A ground-state bootstrap for a spin-½ chain with XXZ and Z terms

Each site n ∈ ℤ has a spin ½, with Pauli matrices Xₙ, Yₙ, Zₙ, and

H = Σₙ [−XₙXₙ₊₁Zₙ₊₂ + Zₙ].

Without a trial state, bound ⟨Zₙ⟩ and the energy per site, e, in every translation-invariant ground state.

Bounds are rounded outwards (lower ones down, upper ones up). Widths and percentages come from the printed bounds.

A ground state is stationary and no local operator A can lower its energy, so ⟨[H, A]⟩ = 0 and ⟨A†[H, A]⟩ ≥ 0. Here

[H, Xₙ] = 2i(Yₙ − Xₙ₋₂Xₙ₋₁Yₙ),
[H, Yₙ] = 2i(−Xₙ + Xₙ₋₂Xₙ₋₁Xₙ − Xₙ₋₁ZₙZₙ₊₁ − ZₙXₙ₊₁Zₙ₊₂),
[H, Zₙ] = 2i(Xₙ₋₁YₙZₙ₊₁ + YₙXₙ₊₁Zₙ₊₂).

A semidefinite program over locally translation-invariant density matrices on four spins gives only ⟨Zₙ⟩ ≥ −1. Each line adds one equation, or the real part of one inequality, rescaled and with its strings translated to the origin. It was picked for its gain and brevity, from up to 12 violated ones tried at that step. Its value at the previous optimum and the program's new bound follow. Any last steps that gained almost nothing are left out.
- A = Z₁Y₂X₃: ⟨Y₁Z₂Y₃ + Z₁X₂X₃ − Z₁Y₂Y₃ + Z₁Z₂Z₄⟩ = 0 (was −1.00), and now ⟨Zₙ⟩ ≥ −0.889.
- A = Z₁Y₂X₄: ⟨Z₁X₂X₄ − Z₁Y₂Y₄⟩ = 0 (was −0.33), and now ⟨Zₙ⟩ ≥ −0.874.

Starting afresh from ⟨Zₙ⟩ ≤ 1:
- A = X₂ + Z₁X₂ − 2iZ₁Y₂: ⟨5Z₁ + Z₁Z₂ − 3X₁X₂Z₃⟩ ≤ −2 (was 6.00), and now ⟨Zₙ⟩ ≤ 0.099.
- A = Z₁X₂ − iZ₁Y₂: ⟨Z₁ − X₁X₂Z₃⟩ ≤ −1 (was −0.57), and now ⟨Zₙ⟩ ≤ −0.333.
- A = Z₁Y₂X₃: ⟨Y₁Z₂Y₃ + Z₁X₂X₃ − Z₁Y₂Y₃ + Z₁Z₂Z₄⟩ = 0 (was 1.00), and now ⟨Zₙ⟩ ≤ −0.364.
- A = Y₁X₂: ⟨X₁X₂ − Y₁Y₂ + Z₁Z₃ − X₁X₂X₃X₄⟩ = 0 (was −0.20), and now ⟨Zₙ⟩ ≤ −0.370.

Starting afresh from e ≤ 1.225:
- A = 2X₁X₂ − 2iX₁Y₂ − iY₁X₂: ⟨13Z₁ − 6X₁X₂ + 6Z₁Z₂ − 13X₁X₂Z₃ + 2Y₁Y₂Z₃ − 2X₁X₂Z₄ − 4X₁X₂Z₃Z₄⟩ ≤ −6 (was 25.89), and now e ≤ 0.076.
- A = Z₁X₂ − iZ₁Y₂: ⟨Z₁ − X₁X₂Z₃⟩ ≤ −1 (was 0.08), and now e ≤ −0.999.

The state may be averaged over complex conjugation and over the Pauli strings that commute with H, which settles many equations. With the remaining ones that fit the window (for single strings A within it), and the inequalities of all A on k adjacent spins, the bounds are as follows. Widths are those of e, relative to the estimate |e| ≈ 1.20111 from the trial state below.

spins | k | equations | ⟨Zₙ⟩ | e | width / |e| | time
3 | 1 | 0 | −1 to 0.534 | −1.334 to 0.001 | 111% | 0.08 s
4 | 2 | 4 | −0.872 to −0.387 | −1.225 to −1.000 | 19% | 0.1 s
5 | 3 | 18 | −0.867 to −0.845 | −1.202 to −1.188 | 1.2% | 0.7 s
6 | 3 | 77 | −0.865 to −0.850 | −1.202 to −1.190 | 1.0% | 8 s

A matrix-product state of bond dimension 32 has ⟨Zₙ⟩ = −0.8632 and proves e ≤ −1.20111. On six spins:

conditions | ⟨Zₙ⟩
equations only | −0.865 to 0.865
equations, k = 1 | −0.865 to 0.175
equations, k = 2 | −0.865 to −0.667
equations, k = 3 | −0.865 to −0.850
e ≤ −1.20111 only | −0.870 to −0.854
equations, k = 3, e ≤ −1.20111 | −0.8633 to −0.8619

Without a trial state, the best bounds are −0.865 ≤ ⟨Zₙ⟩ ≤ −0.850 and −1.202 ≤ e ≤ −1.190. They come from the first table's row for six spins. The programs' certificates are not printed.